Cutting an acyclic C₁₄H₁₆ non-Kekulé diradical into fragments: lower bounds in the Hubbard model

The molecule is C₁₄H₁₆, with the SMILES [CH2]C(=CC=CC(=C)C=C)C=C([CH2])C=C. Its 14 carbons, numbered in that order, have one π orbital each, and the 13 bonds are 1–2–…–7, 8–9, 10–11–12, 13–14, 2–10, 6–8 and 11–13. The Hamiltonian is H = −t Σ hᵢⱼ + U Σ nᵢ↑nᵢ↓, where hᵢⱼ = Σσ (c†ᵢσ cⱼσ + h.c.) hops along a bond. Here t = 1 and U = 4, so energies are in units of t.

We bound E₀, the lowest energy of this finite lattice model with 14 π electrons, using interacting pieces of at most five atoms.

Bounds are rounded outwards (lower ones down, upper ones up, after a tiny safety margin that can shift even round values). Gaps and percentages come from the printed numbers.

From above, the best determinant found, with Sᶻ = 1, gives −6.036 and a matrix-product state of bond dimension 200 gives E₀ ≤ −7.403, with a hopping energy of −12.5. For a lower bound, put xᵢ = nᵢ − 1 and qᵢ = xᵢ²/2. Since Σxᵢ = 0, the on-site terms equal 4Σqᵢ. If H is cut into pieces, E₀ is at least the sum of their lowest eigenvalues, each taken over all electron numbers N and spins S (Anderson's bound).

Start with the bonds. Each term is shared equally among those of the 13 pieces that contain it. Like pieces share a row.

piece | how many | N, S | energy ≥
−h₁₂ + 4q₁ + (4/3)q₂ | 3 | 2, 0 | −1.0704
−h₂₃ + (4/3)q₂ + 2q₃ | 6 | 2, 0 | −1.3334
−h₃₄ + 2(q₃ + q₄) | 2 | 2, 0 | −1.2361
−h₈₉ + 2q₈ + 4q₉ | 2 | 2, 0 | −1.0001

So E₀ ≥ −3×1.0704 − 6×1.3334 − 2×1.2361 − 2×1.0001 = −15.6840. The pieces' ground states disagree: ⟨q₈⟩ is 0.100 in {8, 9} but 0.154 in {6, 8} (the trial state has 0.097). Moving a little of a term to the piece where it contributes the higher energy raises the sum.

The next table tunes the shares, then adds a free-electron piece that spans the whole graph (its minimum is −Σ|one-electron levels|), and then lets overlapping pieces trade terms Sᵢ·Sⱼ, xᵢxⱼ and longer hops that cancel in the sum. A piece that lies inside a larger one is dropped.

pieces | how many | atoms in each | equal | tuned | free piece | trades | gap/hopping energy | seconds
bonds | 13 | 2 | −15.684 | −15.530 | −12.451 | −12.451 | 40% | 2.0
stars (an atom and its neighbours) | 9 | 3–4 | −9.638 | −8.317 | −8.317 | −8.218 | 6.5% | 2.2
connected triples | 15 | 3 | −10.566 | −9.342 | −9.328 | −9.261 | 15% | 3.3
connected sets of four | 17 | 4 | −10.217 | −8.176 | −8.176 | −7.931 | 4.2% | 8.1
bonds with all their neighbours | 8 | 4–5 | −9.243 | −7.919 | −7.919 | −7.756 | 2.8% | 6.8

For the bonds with all their neighbours, the three steps remove 72%, 0% and 9% of the equal shares' gap.

Here is a whole certificate on the bonds with all their neighbours, with the shares from the column “tuned” rounded. A piece's slack is its mean in the trial state less its bound.

piece | copies | N, S | energy ≥ | slack
−0.55(h₁₂ + h₂₃) − 0.35h₂,₁₀ − 0.2h₃₄ + 2.1q₁ + 2.25q₂ + 1.85q₃ − 0.15q₄ + 0.45q₁₀ | 1 | 5, 1/2 | −0.976 | 0.086
−0.45h₁₂ − 0.3h₂₃ − 0.5h₂,₁₀ − 0.15h₁₀,₁₁ + 1.9q₁ + 1.95q₂ + 0.25q₃ + 1.8q₁₀ − 0.15q₁₁ | 1 | 4, 1 or 6, 1 | −0.812 | 0.087
−0.15h₂₃ − 0.45h₃₄ − 0.3h₄₅ − 0.1q₂ + 1.4q₃ + 2q₄ + 0.5q₅ | 1 | 4, 0 | −0.590 | 0.086
−0.15h₂,₁₀ − 0.5(h₁₀,₁₁ + h₁₁,₁₂) − 0.2h₁₁,₁₃ − 0.1q₂ + 1.85q₁₀ + 1.8q₁₁ + 1.95q₁₂ + 0.15q₁₃ | 1 | 5, 1/2 | −0.789 | 0.066
−0.35h₃₄ − 0.5h₄₅ − 0.15h₅₆ + 0.5q₃ + 2.1q₄ + 1.65q₅ − 0.1q₆ | 1 | 4, 0 | −0.664 | 0.092
−0.2(h₄₅ + h₆₈) − 0.5(h₅₆ + h₆₇) + 0.05q₄ + 1.95q₅ + 1.8q₆ + 2q₇ − 0.05q₈ | 1 | 4, 0 or 6, 0 | −0.837 | 0.070
−0.35h₅₆ − 0.5h₆₇ − 0.8h₆₈ − h₈₉ − 0.1q₅ + 2.3q₆ + 2q₇ + 4.05q₈ + 4q₉ | 1 | 5, 1/2 | −1.636 | 0.030
−0.35h₁₀,₁₁ − 0.5h₁₁,₁₂ − 0.8h₁₁,₁₃ − h₁₃,₁₄ − 0.1q₁₀ + 2.35q₁₁ + 2.05q₁₂ + 3.85q₁₃ + 4q₁₄ | 1 | 5, 1/2 | −1.647 | 0.029

So E₀ ≥ −0.976 − 0.812 − 0.590 − 0.789 − 0.664 − 0.837 − 1.636 − 1.647 = −7.951. The slacks add up to 0.546, which is this certificate's gap up to rounding, and 17% of that lies in the piece on {3, 4, 5, 6}. The best entry in the table of all the cuts gives −7.756 ≤ E₀ ≤ −7.403.